A particle in a polyiamond of 24 triangles

·· ▼A ▲B ▼C ▲D ·· ··
▼E ▲F ▼G ▲H ▼I ▲J ▼K
▲L ▼M ▲N ▼O ▲P ▼Q ▲R
▼S ▲T ▼U ▲V ▼W ▲X ··

These equilateral triangles of side 1 are joined along their common edges. Bound the lowest eigenvalue λ₁ of the continuum −∇² with hard walls. Then enclose the next levels.

Bounds are rounded outwards (lower ones down, upper ones up), and the tabulated levels μ are rounded down. Gaps and ratios come from the printed bounds.

The area is 6√3, so Faber–Krahn gives λ₁ ≥ 1.748. Along the three lattice directions, chord lengths ℓ are at most (4, 4, 4) in G, H and O; (4, 4, 3) in F, I, M, N and P; (4, 3, 3) in J, Q, U and W. Each chord costs at least π²/ℓ², |∇ψ|² is 2/3 of the three squared derivatives' sum, and no triangle, listed or not, has a smaller Σ1/ℓ² than the first, so λ₁ ≥ (2π²/3)(1/16 + 1/16 + 1/16) ≥ 1.233.

Crouzeix–Raviart functions are linear on each triangle and match only at edge midpoints. Their lowest level μ obeys μu = 16u − 4s, where s sums u over the other edges of an edge's two triangles. By Collatz–Wielandt, the largest s/u for any positive u on the 28 inner edges bounds μ from below:

edge | u | s | s/u ≤
AB | 22 | 26 + 52 = 78 | 3.546
BC | 26 | 22 + 52 + 19 = 93 | 3.577
BG | 52 | 22 + 26 + 61 + 77 = 186 | 3.577
CD | 19 | 26 + 41 = 67 | 3.527
DI | 41 | 19 + 73 + 54 = 146 | 3.561
EF | 33 | 61 + 56 = 117 | 3.546
FG | 61 | 52 + 33 + 56 + 77 = 218 | 3.574
FM | 56 | 33 + 61 + 39 + 67 = 200 | 3.572
GH | 77 | 52 + 61 + 73 + 88 = 274 | 3.559
HI | 73 | 41 + 77 + 88 + 54 = 260 | 3.562
HO | 88 | 77 + 73 + 83 + 81 = 314 | 3.569
IJ | 54 | 41 + 73 + 29 + 49 = 192 | 3.556
JK | 29 | 54 + 49 = 103 | 3.552
JQ | 49 | 54 + 29 + 61 + 31 = 175 | 3.572
LM | 39 | 56 + 15 + 67 = 138 | 3.539
LS | 15 | 39 + 13 = 52 | 3.467
MN | 67 | 56 + 39 + 83 + 61 = 239 | 3.568
NO | 83 | 88 + 67 + 61 + 81 = 297 | 3.579
NU | 61 | 67 + 83 + 31 + 35 = 216 | 3.541
OP | 81 | 88 + 83 + 61 + 56 = 288 | 3.556
PQ | 61 | 49 + 81 + 56 + 31 = 217 | 3.558
PW | 56 | 81 + 61 + 33 + 25 = 200 | 3.572
QR | 31 | 49 + 61 = 110 | 3.549
ST | 13 | 15 + 31 = 46 | 3.539
TU | 31 | 61 + 13 + 35 = 109 | 3.517
UV | 35 | 61 + 31 + 33 = 125 | 3.572
VW | 33 | 56 + 35 + 25 = 116 | 3.516
WX | 25 | 56 + 33 = 89 | 3.560

So μ ≥ 16 − 4×297/83 = 140/83, from NO. Liu's bound 1/λ₁ ≤ 1/μ + (0.1893h)² allows for what such functions miss on triangles of side h. With h = 1 it gives λ₁ ≥ 1.590. From above, take a continuous piecewise linear ψ with these values on the lattice with h = 1/2, where dots lie on the wall:

     ·   ·   ·   ·   ·
       ·   3   5   5   ·
 ·   ·   ·   9  11   8   ·   ·   ·
   ·   4  11  16  15  10   3   ·
     ·  11  17  19  15   8   ·
   ·   8  15  19  17  10   4   ·
 ·   4  10  14  14  10   ·   ·   ·
   ·   4   7   8   7   3   ·
     ·   ·   ·   ·   ·   ·   ·

With Σψ² = 3962 and Σψψ′ = 10285 over neighbouring pairs, λ₁ ≤ 32(11886 − 10285)/(11886 + 10285) ≤ 2.311. On finer meshes, the same two methods give:

h | edges | μ | lower | upper | gap/upper | time
1/2 | 128 | 1.975 | 1.940 | 2.302 | 16% | 10 ms
1/4 | 544 | 2.0577 | 2.048 | 2.175 | 5.8% | 20 ms
1/8 | 2240 | 2.089 | 2.086 | 2.134 | 2.2% | 40 ms
1/16 | 9088 | 2.101 | 2.100 | 2.119 | 0.90% | 0.6 s (also bounding λ₂ to λ₉)

The finest mesh also proves λ₂ ≥ ρ = 4.82. For a normalized trial state u of energy Λ < ρ and a field σ with div σ = −Λu, let η² = ∫|σ − ∇u|². Lehmann–Goerisch gives 1/λ₁ ≤ 1/Λ + ρη²/(Λ²(ρ − Λ)).

degree | triangles | η² | lower | upper Λ | gap/upper | time
2 | 96 | 0.033 | 2.075 | 2.133 | 2.7% | 10 ms
4 | 96 | 0.0081 | 2.100 | 2.115 | 0.71% | 20 ms
2 | 196, graded | 0.0047 | 2.1056 | 2.11401 | 0.40% | 10 ms
4 | 296, graded | 3.83×10⁻⁵ | 2.109789 | 2.109858 | 0.0033% | 40 ms

With λ₆ ≥ 11 and five trial states of degree 4, the matrix form of the same bound gives:

level | Liu, h = 1/16 | lower | upper | upper over λ₁'s
2 | 4.823 | 4.83390 | 4.83399 | 2.29
3 | 5.578 | 5.61523 | 5.61587 | 2.66
4 | 8.695 | 8.72603 | 8.72666 | 4.14
5 | 8.905 | 8.92611 | 8.92625 | 4.23